Is there a gap in a qutrit chain with the moves 01 ↔ 10, 02 ↔ 11 and 12 ↔ 21?

Each site of an infinite chain has the states |0⟩, |1⟩, |2⟩, and H = Σhᵢ, where hᵢ acts on 2 consecutive sites as P₁ + P₂ + P₃, with orthogonal projectors on
P₁: 2|01⟩ − |10⟩
P₂: |02⟩ − 2|11⟩
P₃: |12⟩ − 2|21⟩
Bound Δ, the infimum of the positive spectrum over all finite defects and domain walls between zero-energy states.

All bounds are rounded outwards (lower ones down, upper ones up). The percentage width comes from the printed bounds, as does the percentage after “at least”, which is rounded down.

The moves conserve the count N(1) + 2N(2). Up to period 3, the repeating patterns on which no term acts are 0 and 2.

Upper bounds. H maps a finite defect in such patterns only to other shapes and positions of it, and any positive level among these is at least Δ (z is the Bloch phase per step, tried at ±1). A search of hundreds of defects for low levels gave these examples:
- …000 1 000… only hops, in steps of 1. On it 5H = 5 − 2z − 2z⁻¹. At z = 1 this is 1/5.
- …000 2 000… reaches more than 1000 shapes. Keeping 3, 10, 40, 200, 1000 of them, always adding the narrowest neighbour (widths up to 3, 10, 40, 200, 1000), and minimizing ⟨H²⟩/⟨H⟩, which ignores zero modes, gives Δ ≤ 0.106, 0.0766, 0.0766, 0.0766, 0.0766, the last at z = 1.

On 3 sites, h₁+h₂ splits the strings on which it acts into connected classes:
001 010 100 (and 2 more with this spectrum): [[4,−2,0], [−2,5,−2], [0,−2,1]]/5, eigenvalues 0, 3/5, 7/5
002 011 020 101 110 (and 1 more with this spectrum): [[1,−2,0,0,0], [−2,8,0,−2,0], [0,0,1,0,−2], [0,−2,0,5,−2], [0,0,−2,−2,5]]/5, characteristic polynomial x(625x⁴ − 2500x³ + 3150x² − 1300x + 89), eigenvalues 0, 0.0847, 0.650, 1.35, 1.92
012 021 102 111: [[5,−2,−2,0], [−2,5,0,−2], [−2,0,2,−2], [0,−2,−2,8]]/5, characteristic polynomial 625x⁴ − 2500x³ + 3125x² − 1250x + 36, eigenvalues 0.0312, 0.752, 1.25, 1.97

Lower bounds. Let εₘ be the least nonzero level of m consecutive terms with open ends. Terms more than 1 apart commute, so their products are ≥ 0, and ‖h‖ ≤ 1. Squaring the block and adding its translates, as Knabe did, then gives Δ ≥ (mεₘ − 1)/(m − 1), which no length below makes positive. More flexibly, a semidefinite program makes Σᵢⱼhᵢhⱼ/(m − |i − j|) − γΣhᵢ/m + Y⊗1 − 1⊗Y ≥ 0 on the block, where Y acts on the excited states of m − 1 terms, within each class of strings that they connect. Over all translates Y cancels and only distant products are missing, so H² ≥ γH and Δ ≥ γ.
m | largest matrix | εₘ ≥ | in the class of | unknowns in Y | γ | seconds
2 | 5 | 0.0311 | 012 | 3 | fails (≈ −0.87) | 0.02
3 | 12 | 0.0305 | 0012 | 39 | fails (≈ −0.016) | 0.04
4 | 30 | 0.0302 | 00012 | 333 | 0.0522 | 0.2
5 | 76 | 0.0301 | 000012 | 2550 | 0.0687 | 7
6 | 196 | 0.0300 | 0000012 | – | not run | 0.2

What mattered at m = 4. Each version of that inequality is limited by a worst block state (uncertified), whose products at distance 0, 1, … add up to about the best γ, in units of its energy. With Y = 0 it has 39, 49, 10, 2% of its energy on successive terms (averaged over degenerate states), whereas Y forces equal shares.
version | % of its energy in the leading parts of h | products by distance | γ
Y = 0 | P₂: 66, P₃: 22, P₁: 12 | 1.000, −1.300, 0.021, 0.001 | none
no products beyond distance 1 | P₃: 34, P₁: 33, P₂: 33 | 1.000, −1.169 | none
full | P₁: 43, P₂: 36, P₃: 21 | 1.0000, −0.9743, 0.0257, 0.0010 | 0.0522

So 0.0687 ≤ Δ ≤ 0.0766, a width of 10% of the upper bound. The level ε₆ ≤ 0.0301, with 45, 52, 3, <1, ≈0, ≈0% of its energy on successive terms (averaged over its degenerate states), lies at least 56% below Δ: the ends put it inside the bulk gap.